Quantum free energy of a quartic–sextic well at T = 2

With ħ and Boltzmann's constant 1, H = p²/2 + V on the whole line, and V = (1/2)x⁶ + x⁴. Bound F = −T ln Z, where Z = tr e^(−H/T).

Bounds are rounded outwards (lower ones down, upper ones up), and the gaps between them come from the printed numbers, unless stated otherwise.

Take a Gaussian state centred at 0 with variances 2/7 in x and 7/3 in p. By Wick, ⟨x⁶⟩ = 120/343 and ⟨x⁴⟩ = 12/49, so ⟨H⟩ = 7/6 + 60/343 + 12/49 = 3265/2058. The variances' product is (n + ½)² = 2/3, and that Bose occupation n gives the entropy S = (n + 1)ln(n + 1) − n ln n ≈ 0.7261. Any state has ⟨H⟩ − TS ≥ F (Gibbs–Bogoliubov), so F ≤ 0.1343.

Oscillator states |n⟩ of frequency 8/3 have ⟨H⟩ ≈ 0.065918n³ + 0.30981n² + 1.6761n + 0.82157, whose lowest values are 0.822, 2.873, 5.940, 10.418, 16.702. By Peierls's inequality their Boltzmann factors sum to at most Z, so all those with n ≤ 39 together give F ≤ 0.0862.

From below, V = 2x² − 20/27 + P with P = ((1/2)x² + 5/3)(x² − 2/3)² ≥ 0. Dropping P lowers every level, and leaves a harmonic well with floor −20/27 and ω² = 4. The floor plus T ln(2 sinh(ω/2T)), about −0.7407 + 0.0826, gives F ≥ −0.6581.

Golden–Thompson, tr e^(A+B) ≤ tr e^A e^B, puts F above its classical value: Z ≤ √(T/2π) ∫e^(−V/T). The first factor is 0.56419, and interval arithmetic puts the integral at most 1.9354, so F ≥ −0.1759. Keeping ω²x²/2 with the kinetic energy, for ω = 5/2, Mehler's kernel gives Z ≤ √(ω/(2π sinh(ω/T))) ∫exp((κx² − V)/T) with κ = ω²/2 − Tω tanh(ω/2T) ≈ 0.3520. The first factor is 0.49838, and with κ unrounded the integral is at most 2.0696, so F ≥ −0.0620.

Jensen's inequality for paths about their centroid (Feynman–Hibbs) smears V with variance 1/(12T) = 1/24 into (1/2)x⁶ + (21/16)x⁴ + (37/128)x² + 53/9216. The same formula then bounds Z from below, with an integral of at least 1.76498, so F ≤ 0.0085. Binding paths to their centroid with frequency ω = 3 (Feynman–Kleinert) cuts the variance to v = (T/ω²)(u coth u − 1) ≈ 0.04018342, where u = ω/2T, and adds T ln(sinh u/u) − ω²v/2 ≈ 0.003279. The potential is then about 0.5x⁶ + 1.301x⁴ + 0.2774x² + 0.008610. Unrounded, it gives an integral of at least 1.768, so F ≤ 0.0051.

Another split, picked for its gap in a larger basis, is V = 10x² − 12 + P with P = ((1/2)x² + 3)(x² − 2)². Now keep P, and let Π project on the harmonic well's lowest states. The levels of ΠHΠ bound F from above. Replacing P by the smaller PΠ(ΠPΠ)⁻¹ΠP (Bazley–Fox) bounds it from below, and changes only finitely many harmonic levels, so the rest sum exactly. Gaps are relative to the estimated mean energy above V's minimum, Δ ≈ 1.67.
states | F ≥ | F ≤ | gap/Δ | time
2 | −2.142 | 0.651 | 167% | <0.01 s
4 | −0.074 | 0.095 | 10% | <0.01 s
6 | −0.0017 | 0.0049 | 0.40% | <0.01 s
8 | −0.0007 | 0.0020 | 0.16% | <0.01 s
12 | −0.000114 | −0.000042 | 0.0043% | <0.01 s
16 | −0.0001008 | −0.0000981 | 0.00016% | <0.01 s
24 | −0.0001004 | −0.0001002 | 1.2×10⁻⁵% | <0.01 s
With 8 states the first levels lie in [0.7644, 0.7650], [2.802, 2.804], [5.65, 5.68], [9.06, 9.11], [12.91, 13.06]. With the first split, 12 states would leave an unrounded gap of 0.18% of Δ. That split's harmonic bound beats the first row's lower bound.

These are the bounds on F over a range of temperatures, with each simple method's parameters chosen anew.
T | harmonic: F ≥ | classical: F ≥ | Mehler: F ≥ | 24 states | Gaussian: F ≤ | Peierls: F ≤ | Hibbs: F ≤ | Kleinert: F ≤
8 | −10.816 | −8.558 | −8.493 | [−8.451, −8.449] | −7.772 | −8.095 | −8.449 | −8.449
4 | −3.392 | −2.323 | −2.238 | [−2.186, −2.185] | −1.870 | −2.008 | −2.182 | −2.183
2 | −0.659 | −0.176 | −0.062 | [−0.001, −0.0001] | 0.135 | 0.087 | 0.009 | 0.006
1 | 0.242 | 0.408 | 0.565 | [0.635, 0.636] | 0.691 | 0.685 | 0.661 | 0.648
1/2 | 0.468 | 0.454 | 0.669 | [0.756, 0.757] | 0.789 | 0.789 | 0.843 | 0.778